Enclosing the natural occupation numbers of phthalic anhydride

Phthalic anhydride, C₈H₄O₃, has the SMILES O=C1OC(=O)c2ccccc12, whose order numbers its heavy atoms. It is held planar, with these (y, z) in Å and their images under y → −y: O1 (−2.25, 2.37), C2 (−1.15, 1.90), O3 (0, 2.70), C6 (0.70, 0.49), C7 (1.43, −0.69), C8 (0.70, −1.89). Hydrogens lie on the outer bisectors, with C–H = 1.09 Å. Ĥ is the Coulomb Hamiltonian of 8 of its 12 valence π electrons (68 electrons in all are frozen) in 8 orbitals: π₃² π₄² π₅² π₆² of Hartree–Fock (RHF) in 6-31G, and the lowest 4 of the 5 virtual π combinations closest to the STO-3G space. Its rounded integrals define a finite-basis problem, not the continuum one. Energies are in mEh, with totals counted from E(RHF) = −529.652 Eh. The Fock levels are π₃ −556 (16% each on C11 and C6), π₄ −487 (36% on O3), π₅ −394 (25% each on C8 and C9), π₆ −390 (31% each on C10 and C7), π₇ 85, π₈ 147 (28% each on C10 and C7), π₉ 250 (22% each on C8 and C9) and π₁₀ 279 (23% each on C2 and C4). Percentages are uncertified weights of orbitals on atoms and, below, of vectors in excitations i → a of the RHF determinant (only the largest are listed).

ψ is the lowest of 900 ¹A₁ states (in C₂v), and n₁ ≥ … ≥ n₈ are the eigenvalues of its spin-summed one-electron density matrix. Given sharp floors L under its energy and β under the next level, bound them from the energies E and occupations of trial states φ: configuration interaction truncated by excitation rank. Bounds are rounded outwards. Widths are taken from the printed bounds; other table entries, intermediate steps and diagnostics use unrounded values.

As an exception, sums of occupations come from their rounded bounds. The margin (±) from Weyl's inequality is rounded up.

The second ¹A₁ level (56% π₆ → π₇), rounded down, is β = 195. A verified Cholesky factorization of Ĥ − β plus a rank-one term proves that only ψ lies below it (this step needs the whole matrix, and is not timed below). A converged Temple bound gives L ≈ −53.762. By Eckart, the angle between φ and ψ has sin²θ ≤ (E − L)/(β − L). Half of any orbital's occupation is a probability, sin²α, and no measurement separates two states by more than their angle, so α moves by at most θ. By min–max this holds for each n_k.

CISD lies 2.7654 above L, so θ ≤ arcsin √(2.7654/248.762) ≈ 0.1057. Its n₅ = 0.0501 has α = 0.1590, so ψ's lies between 2 sin²(0.1590 − θ) and 2 sin²(0.1590 + θ), in [0.005, 0.137]. Its n₄ = 1.9512 has α = 1.4139, so ψ's lies between 2 sin²(1.4139 − θ) and 2 sin²(1.4139 + θ), in [1.865, 1.995]. Weyl's inequality with the trace distance gives only n₅ = 0.0501 ± 0.211, which does not even prove it positive. The last column divides by the uncertified true n₅ = 0.0584.
φ | dimension | ms to find φ | E − L | θ ≤ | true θ (uncertified) | n₄ of φ | of ψ | n₅ of φ | of ψ | width/n₅
RHF | 1 | <0.1 | 53.8 | 0.484 | 0.27 | 2 | [1.567, 2] | 0 | [0, 0.433] | 7.4
CISD | 81 | 0.6 | 2.77 | 0.106 | 0.047 | 1.9512 | [1.865, 1.995] | 0.0501 | [0.005, 0.137] | 2.3
CISDT | 289 | 4 | 1.93 | 0.0883 | 0.038 | 1.9491 | [1.878, 1.990] | 0.0525 | [0.011, 0.124] | 1.9
CISDTQ | 611 | 25 | 0.0344 | 0.0118 | 0.0039 | 1.9436 | [1.935, 1.952] | 0.0583 | [0.050, 0.067] | 0.29
CISDTQ5 | 819 | 61 | 0.0156 | 0.00793 | 0.0025 | 1.9436 | [1.938, 1.949] | 0.0584 | [0.053, 0.064] | 0.19
CISDTQ56 | 891 | 81 | 4.72×10⁻⁵ | 0.000436 | 0.00012 | 1.9435 | [1.94320, 1.94379] | 0.0584 | [0.05813, 0.05873] | 0.010

With CISDTQ56's θ ≤ 0.000436:
occupation | φ's natural orbital | in φ | α | in ψ
n₁ | 91% π₃ | 1.99113 | 1.50414 | [1.99101, 1.99125]
n₂ | 92% π₄ | 1.97916 | 1.46854 | [1.97898, 1.97934]
n₃ | 99% π₅ | 1.94467 | 1.40369 | [1.94438, 1.94496]
n₄ | 100% π₆ | 1.94349 | 1.40191 | [1.94320, 1.94379]
n₅ | 70% π₇ | 0.05843 | 0.17177 | [0.05813, 0.05873]
n₆ | 89% π₈ | 0.05702 | 0.16966 | [0.05672, 0.05731]
n₇ | 70% π₉ | 0.01649 | 0.09094 | [0.01633, 0.01666]
n₈ | 89% π₁₀ | 0.00961 | 0.06938 | [0.00949, 0.00974]

The weak occupations, from n₅ on, add up to [0.1406, 0.1425], while 8 less the others gives [0.1406, 0.1425]. Between 0.02 and 1.98, a common rule for choosing active orbitals, lie n₂ to n₆, and provably no others. Lowering L by 0.1 would widen n₅ to [0.045, 0.073], by 1 to [0.023, 0.109] and by 10 to [0, 0.262].